Moment bounds for a linear trimer of e_g ions with six electrons

The cluster has six orbitals and six electrons, with model parameters in eV:
- ions A, B and C: orbitals z² and x²−y² at ε = 0, with z² raised by 1; U = 3, J = 0.7
Each atom has Σ εᵢnᵢ + U Σ nᵢ↑nᵢ↓, plus Kanamori's (U − 5J/2)nᵢnⱼ − 2J Sᵢ·Sⱼ + J(c†ᵢ↑c†ᵢ↓cⱼ↓cⱼ↑ + h.c.) for each pair of its orbitals. The hopping −t Σσ (c†ᵢσ cⱼσ + h.c.) has t = 0.2 for A(z²)–B(z²) and B(z²)–C(z²); t = 0.1 for A(x²−y²)–B(x²−y²) and B(x²−y²)–C(x²−y²).

E(S) is this finite model's lowest energy with total spin S, measured from 5.7 eV, the rounded minimum without hopping. Do high-degree operators on single atoms or bilinears between atoms give the better lower bound?

Bounds are rounded outwards (lower ones down, upper ones up, after a tiny safety margin that can shift even round values). Gaps and percentages come from the printed numbers, and those marked ≤ are rounded up.

Writing n(s) for n electrons with spin s, the interacting atoms have these lowest energies at and near their fillings:
- A, B and C: 1(1/2) at 0; 2(0) at 2.779; 2(1) at 1.9; 3(1/2) at 6.5

Without hopping, a lowest state has 2(1) on A, 2(1) on B and 2(1) on C, at 1.9 + 1.9 + 1.9. With it, numerical eigenvectors give E(0) ≤ −0.05380, E(1) ≤ −0.06742, E(2) ≤ −0.04071 and E(3) ≤ 0.0001. For certified lower bounds we minimize ⟨H⟩ over symmetric moments that make ⟨X†Y⟩ positive semidefinite for X and Y in one list for the whole cluster, in a state annihilated by Σnᵢ − 6, by the total Sᶻ − S and S⁺, and by operators that lead to an impossible sector. The list always has 1, c, c† and the bilinears within each atom.

One route adds the bilinears between atoms, which gives the D, Q and G conditions. The other makes each interacting atom's density matrix positive, and adds the spin-½ parts of its cubic operators c†cc and quintic ones c†c†ccc, with adjoints, in which just one orbital, a hopping one, appears an odd number of times. For example, with A's orbitals numbered in order, the commutator of c₁↑ with that atom's energy is c₁↑ + 3n₁↓c₁↑ + 0.9n₂↑c₁↑ + 1.6n₂↓c₁↑ − 0.7S⁻₂c₁↓ + 0.7c†₁↓c₂↓c₂↑. Spin dressing adds Sᶻc↑ + S⁻c↓, with an ion's spin and another atom's hopping electron.

constraints | moments for each S | seconds | E(0) ≥ | E(1) ≥ | E(2) ≥ | gap/|E(1)|
atomic density matrices | 57, 114, 114 | 0.2 | −0.849 | −0.849 | −0.439 | 1159%
those + cubic | 133, 266, 266 | 0.5 | −0.0892 | −0.0784 | −0.0451 | 16%
those + cubic + quintic | 305, 610, 610 | 1 | −0.0814 | −0.0749 | −0.0435 | 11%
DQG | 117, 274, 274 | 0.5 | −0.0713 | −0.0741 | −0.04072 | 9.9%
DQG + atomic density matrices | 123, 284, 284 | 0.6 | −0.0713 | −0.0741 | −0.04072 | 9.9%
both routes | 347, 732, 732 | 2.2 | −0.0686 | −0.0711 | −0.04072 | 5.5%
both + spin dressing | 437, 930, 930 | 3.6 | −0.0555 | −0.06815 | −0.04072 | 1.1%

For the triplet, which hopping takes down to −0.0674 eV, the two routes do about equally well. The trial states put the singlet 13.62 meV above the triplet, and the table proves at least 11.92 meV. These are some uncertified optimal moments for S = 1, each rounded on its own, where a hop is Σσ (c†c + h.c.).

mean of | first row | with cubic | DQG | last row | trial state, symmetrized
electrons in A(z²) | 1.000 | 1.000 | 0.999 | 1.000 | 1.000
electrons in A(x²−y²) | 1.000 | 1.000 | 1.001 | 1.000 | 1.000
electrons in B(z²) | 1.000 | 0.998 | 0.999 | 1.000 | 1.000
electrons in B(x²−y²) | 1.000 | 1.002 | 1.001 | 1.000 | 1.000
spin squared on A | 2.000 | 1.987 | 1.986 | 1.988 | 1.988
spin squared on B | 2.000 | 1.968 | 1.972 | 1.977 | 1.977
hop A(z²)–B(z²) | 1.414 | 0.305 | 0.292 | 0.270 | 0.268
hop A(x²−y²)–B(x²−y²) | 1.414 | 0.173 | 0.152 | 0.142 | 0.136
spin product of A and B | −1.000 | −1.132 | −1.435 | −1.482 | −1.484

Scaling every hopping changes the comparison as follows, leaving out rows with a trial energy above −0.005 eV.

S | factor | E(S) ≤ | with cubic | gap | DQG | gap
0 | 0.5 | −0.0134 | −0.0225 | 68% | −0.0180 | 34%
0 | 2 | −0.2122 | −0.349 | 64% | −0.2788 | 31%
0 | 4 | −0.8050 | −1.288 | 60% | −1.037 | 29%
1 | 0.5 | −0.0168 | −0.0196 | 17% | −0.0186 | 11%
1 | 2 | −0.2676 | −0.3111 | 16% | −0.2902 | 8.4%
1 | 4 | −1.0268 | −1.181 | 15% | −1.0792 | 5.1%
2 | 0.5 | −0.010146 | −0.01105 | 8.9% | −0.010147 | ≤0.01%
2 | 2 | −0.16465 | −0.1865 | 13% | −0.16466 | ≤0.01%
2 | 4 | −0.66951 | −0.7513 | 12% | −0.66952 | ≤0.01%